Cutting a C₂₀H₁₄ hydrocarbon with four hexagons into fragments: lower bounds in the extended Hubbard model

The molecule is C₂₀H₁₄, with the SMILES c1ccc(-c2cccc3cc4ccccc4cc23)cc1. Its 20 carbons, numbered in that order, have one π orbital each, and the 23 bonds are 1–2–…–18, 19–20, 1–20, 4–19, 5–18, 9–18 and 11–16. The Hamiltonian is H = −t Σ hᵢⱼ + U Σ nᵢ↑nᵢ↓ + V Σ (nᵢ − 1)(nⱼ − 1), where hᵢⱼ = Σσ (c†ᵢσ cⱼσ + h.c.) hops along a bond. Here t = 1, U = 12 and V = 1.5 on the bonds, so energies are in units of t.

We bound E₀, the lowest energy of this finite lattice model with 20 π electrons, using interacting pieces of at most six atoms.

Bounds are rounded outwards (lower ones down, upper ones up). Gaps and percentages come from the printed numbers.

From above, the best determinant found, which breaks spin symmetry with |n↑ − n↓| up to 0.96, gives −4.319 and a matrix-product state of bond dimension 300 gives E₀ ≤ −5.654, with a hopping energy of −10.9. For a lower bound, put xᵢ = nᵢ − 1 and qᵢ = xᵢ²/2. Since Σxᵢ = 0, the on-site terms equal 12Σqᵢ. If H is cut into pieces, E₀ is at least the sum of their lowest eigenvalues, each taken over all electron numbers N and spins S (Anderson's bound).

Start with the bonds. Each term is shared equally among those of the 23 pieces that contain it. Like pieces share a row.

piece | how many | N, S | energy ≥
−h₁₂ + 6(q₁ + q₂) + (3/2)x₁x₂ | 9 | 2, 0 | −0.7604
−h₃₄ + 6q₃ + 4q₄ + (3/2)x₃x₄ | 10 | 2, 0 | −0.9076
−h₄₅ + 4(q₄ + q₅) + (3/2)x₄x₅ | 4 | 2, 0 | −1.1085

So E₀ ≥ −9×0.7604 − 10×0.9076 − 4×1.1085 = −20.3536. The pieces' ground states disagree: ⟨q₄⟩ is 0.085 in {3, 4} but 0.117 in {4, 5} (the symmetry-averaged trial state has 0.030). Moving a little of a term to the piece where it contributes the higher energy raises the sum.

The next table tunes the shares, then adds a free-electron piece that spans the whole graph (its minimum is −Σ|one-electron levels|), and then lets overlapping pieces trade terms Sᵢ·Sⱼ, xᵢxⱼ and longer hops that cancel in the sum. A linking piece is a bond that those rings miss, with its neighbours if that makes at most six.

pieces | how many | atoms in each | equal | tuned | free piece | trades | gap/hopping energy | seconds
bonds | 23 | 2 | −20.36 | −20.05 | −18.40 | −18.40 | 117% | 2.2
stars (an atom and its neighbours) | 20 | 3–4 | −10.31 | −7.15 | −7.15 | −7.09 | 13% | 4.3
connected triples | 32 | 3 | −11.46 | −8.62 | −8.62 | −8.60 | 27% | 5.1
hexagons with linking pieces | 5 | 6 | −7.59 | −6.97 | −6.97 | −6.93 | 12% | 19
connected sets of four | 51 | 4 | −10.78 | −6.79 | −6.79 | −6.56 | 8.3% | 57
bonds with all their neighbours | 23 | 4–6 | −9.46 | −6.44 | −6.44 | −6.27 | 5.7% | 47

For the bonds with all their neighbours, the three steps remove 79%, 0% and 4% of the equal shares' gap. The connected sets of four end above the hexagons with linking pieces, although the latter have up to six atoms.

Here is a whole certificate on the hexagons with linking pieces, with the shares from the column “tuned” rounded. A piece's slack is its mean in the trial state less its bound.

piece | copies | N, S | energy ≥ | slack
−(h₁₂ + h₁,₂₀ + h₂₃ + h₁₉,₂₀) − 0.7(h₃₄ + h₄,₁₉) + 12(q₁ + q₂ + q₂₀) + 11.5(q₃ + q₁₉) − 0.4q₄ + 1.5(x₁x₂ + x₁x₂₀ + x₂x₃ + x₁₉x₂₀) − 1.3(x₃x₄ + x₄x₁₉) | 1 | 6, 0 | −1.473 | 0.028
−0.3(h₃₄ + h₄,₁₉) − h₄₅ − 0.4h₅₆ − 0.6h₅,₁₈ + 0.5(q₃ + q₁₉) + 12.4(q₄ + q₅) + 0.2q₆ + 1.5q₁₈ + 2.8(x₃x₄ + x₄x₁₉) + 1.5x₄x₅ + 1.9x₅x₆ + 2x₅x₁₈ | 1 | 6, 0 | −0.683 | 0.171
−0.6(h₅₆ + h₉,₁₈) − 0.4h₅,₁₈ − (h₆₇ + h₇₈ + h₈₉) − 0.4q₅ + 11.8q₆ + 12(q₇ + q₈) + 6.6q₉ + 5q₁₈ − 0.4x₅x₆ − 0.5x₅x₁₈ + 1.5(x₆x₇ + x₇x₈ + x₈x₉) − 0.1x₉x₁₈ | 1 | 5, 1/2 or 7, 1/2 | −1.392 | 0.292
−(h₉,₁₀ + h₁₀,₁₁ + h₁₆,₁₇ + h₁₇,₁₈) − 0.4h₉,₁₈ − 0.3h₁₁,₁₆ + 5.4q₉ + 12(q₁₀ + q₁₇) + 5.6(q₁₁ + q₁₆) + 5.5q₁₈ + 1.5(x₉x₁₀ + x₁₀x₁₁ + x₁₆x₁₇ + x₁₇x₁₈) + 1.6x₉x₁₈ + 2.4x₁₁x₁₆ | 1 | 6, 0 | −1.718 | 0.506
−(h₁₁,₁₂ + h₁₂,₁₃ + h₁₃,₁₄ + h₁₄,₁₅ + h₁₅,₁₆) − 0.7h₁₁,₁₆ + 6.4(q₁₁ + q₁₆) + 12(q₁₂ + q₁₃ + q₁₄ + q₁₅) + 1.5(x₁₁x₁₂ + x₁₂x₁₃ + x₁₃x₁₄ + x₁₄x₁₅ + x₁₅x₁₆) − 0.9x₁₁x₁₆ | 1 | 6, 0 | −1.715 | 0.329

So E₀ ≥ −1.473 − 0.683 − 1.392 − 1.718 − 1.715 = −6.981. The slacks add up to 1.326, which is this certificate's gap up to rounding, and 38% of that lies in the piece on {9, 10, 11, 16, 17, 18}. The best entry in the table of all the cuts gives −6.27 ≤ E₀ ≤ −5.654.